Extended Bose–Hubbard model on the dimerized chain at filling 1/2

Each site of the infinite dimerized chain (odd and even bonds alternate) holds any number of bosons, n = b†b. A site has 1 odd bond and 1 even bond.
H = −Σ_odd K_ij − ¼ Σ_even K_ij + Σ_odd n_i n_j + ¼ Σ_even n_i n_j + Σ u_i, with K_ij = b_i†b_j + h.c. and u = ½n(n − 1).
Bound e, the lowest energy per site at mean density ⟨n⟩ = 1/2.

Bounds and percentage ranges are rounded outwards (lower ends down, upper ends up). Gaps and other percentages come from the printed numbers.

Anderson's bound writes H as a sum of overlapping cluster Hamiltonians h, each at least its lowest level. A chemical potential handles the density: replacing u by v = u + 0.2n shifts e by 0.1. Each h conserves N = Σ n, so small N can be diagonalized (levels at or near the minimum are rounded down, to certified floors). For the tail of large N, h is bounded by a sum of one-site floors, since ±K_ij ≤ n_i + n_j, and n_i n_j ≥ 0.
An odd bond has h = −K₁₂ + n₁n₂ + 0.8(v₁ + v₂). On |1, 1⟩, |2, 0⟩ (symmetrized) it is [1.32, −2; −2, 1.12]. For N = 0…5 the lowest levels are 0, −0.84001, −0.7825, 0.1721, 2.0234, 4.7706. For whole n the floor is 0.4n² − 1.24n ≥ n − 3.12 on each end, so h ≥ N − 6.24, which is at least −0.24 from N = 6 on.
An even bond has 1/4 times the h of an odd bond.
So e ≥ −0.1 + 1/2 × (−0.84001) + 1/2 × (−0.21001) ≥ −0.6251.

For the star of bonds around a site, let h be 0.61u + 0.3n at the centre, plus 0.13u + 0.29n − 0.5K + 0.5n n_centre for its odd neighbour, plus 0.26u − 0.125K + 0.125n n_centre for its even neighbour. For N = 0…4 the lowest levels are 0, −0.23853, −0.2355, −0.0629, 0.2569, and none is below 0.7134 from there to N = 7. For whole n the floor is 0.305n² − 0.63n ≥ 0.3n − 0.64 on the centre, 0.065n² − 0.275n ≥ 0.3n − 1.26 on one tip and 0.13n² − 0.255n ≥ 0.3n − 0.59 on one tip, so h ≥ 0.3N − 2.49, which is at least −0.09 from N = 8 on. The stars add up to H with u replaced by u + 0.59n, so e ≥ −0.295 − 0.23853 ≥ −0.5336.

Trial states bound e from above. The best Gutzwiller product of one-site states that was found has probabilities P(0), P(1), … ≈ 0.567, 0.369, 0.060, 0.004, <0.001, … with |⟨b⟩| = 0.69. From its unrounded amplitudes, on-site energy 0.0714, neighbours' interaction 0.1563 and hopping −0.603 give e ≤ −0.3753. Products of clusters of 2 sites, holding all the odd bonds, give −0.4790. Matrix-product states of bond dimension 2, 4, 8 and 12 give −0.4920, −0.5060, −0.5064 and −0.5064.

In the table, a cluster's bonds first have equal weights within a class, each with its share of its ends. Then each u, n, K_ij and n_i n_j gets its own weight. The chemical potential is optimized for every entry. Sectors up to the listed N are certified one by one, on symmetric states, which hold the lowest level by Perron–Frobenius. An asterisk means that the tail's floor is reached, so a higher N could do better. Gaps from the reweighted bounds to −0.5064 are relative to T = 0.566, the size of the hopping energy in the matrix-product state.
clusters | sites | N ≤ | states in the largest sector | e ≥ (equal) | e ≥ (reweighted) | gap | seconds
bonds | 2, 2 | 24 | 13 | −0.6251 | −0.6251 | 21% | 0.2
stars | 3 | 10 | 66 | −0.5406 | −0.5321 | 4.5% | 0.2
4 consecutive sites | 4, 4 | 15 | 408 | −0.5387 | −0.5265* | 3.6% | 1
5 consecutive sites | 5 | 15 | 3876 | −0.5248 | −0.5145* | 1.4% | 2
6 consecutive sites | 6, 6 | 22 | 40404 | −0.5243 | −0.5132 | 1.2% | 51

Once averaged over the lattice's symmetries, a state has the same ⟨n⟩, ⟨u⟩ and ⟨K⟩ throughout each class, and reweighting exploits that. The optimum of the equally weighted 6 consecutive sites has these uncertified averages:
part | averages | its best share of the class's u or K
α: 2 sites of degree 1 | ⟨n⟩ = 0.53, ⟨u⟩ = 0.005 | <0.01
β: 2 sites of degree 2 | ⟨n⟩ = 0.48, ⟨u⟩ = 0.013 | 0.04
γ: 2 sites of degree 2 | ⟨n⟩ = 0.49, ⟨u⟩ = 0.013 | 0.08
2 odd bonds α–β | ⟨K⟩ = 1.00 | 0.06
2 even bonds β–γ | ⟨K⟩ = 0.52 | 0.11
1 odd bond γ–γ | ⟨K⟩ = 0.97 | 0.08
δ: 2 sites of degree 1 | ⟨n⟩ = 0.35, ⟨u⟩ = 0.017 | 0.02
ε: 2 sites of degree 2 | ⟨n⟩ = 0.54, ⟨u⟩ = 0.035 | 0.27
ζ: 2 sites of degree 2 | ⟨n⟩ = 0.50, ⟨u⟩ = 0.032 | 0.59
2 even bonds δ–ε | ⟨K⟩ = 0.76 | 0.33
2 odd bonds ε–ζ | ⟨K⟩ = 1.03 | 0.86
1 even bond ζ–ζ | ⟨K⟩ = 0.68 | 0.56
After reweighting, ⟨u⟩ = 0.014 to 0.020 on sites, ⟨K⟩ = 1.00 on odd bonds and ⟨K⟩ = 0.65 on even bonds. Leaving the weights of n, of u or of the bonds unoptimized gives −0.5148, −0.5158 or −0.5189. With all weights free, also making equivalent sites agree on every P(n) up to n = 4 gives −0.5130. Thus −0.5130 ≤ e ≤ −0.5064, and the Gutzwiller bound is too high by 23% to 25% of T.

With the hopping scaled by s, using reweighted 5 consecutive sites:
s | e ≥ | Gutzwiller e ≤ | its largest |⟨b⟩|
1/4 | −0.0990 | 0.0001 | <0.01
1/2 | −0.2320 | −0.0807 | 0.67
3/4 | −0.3710 | −0.2258 | 0.69
5/4 | −0.6613 (limited by the tail) | −0.5269 | 0.70
3/2 | −0.8104 (limited by the tail) | −0.6797 | 0.70
2 | −1.1128 (limited by the tail) | −0.9875 | 0.70
As e is concave in s, the true hopping energy at s = 1 is at least (−1.1128 + 0.5064)/1 = −0.6064 and at most (−0.5064 + 0.232)/0.5 = −0.5488.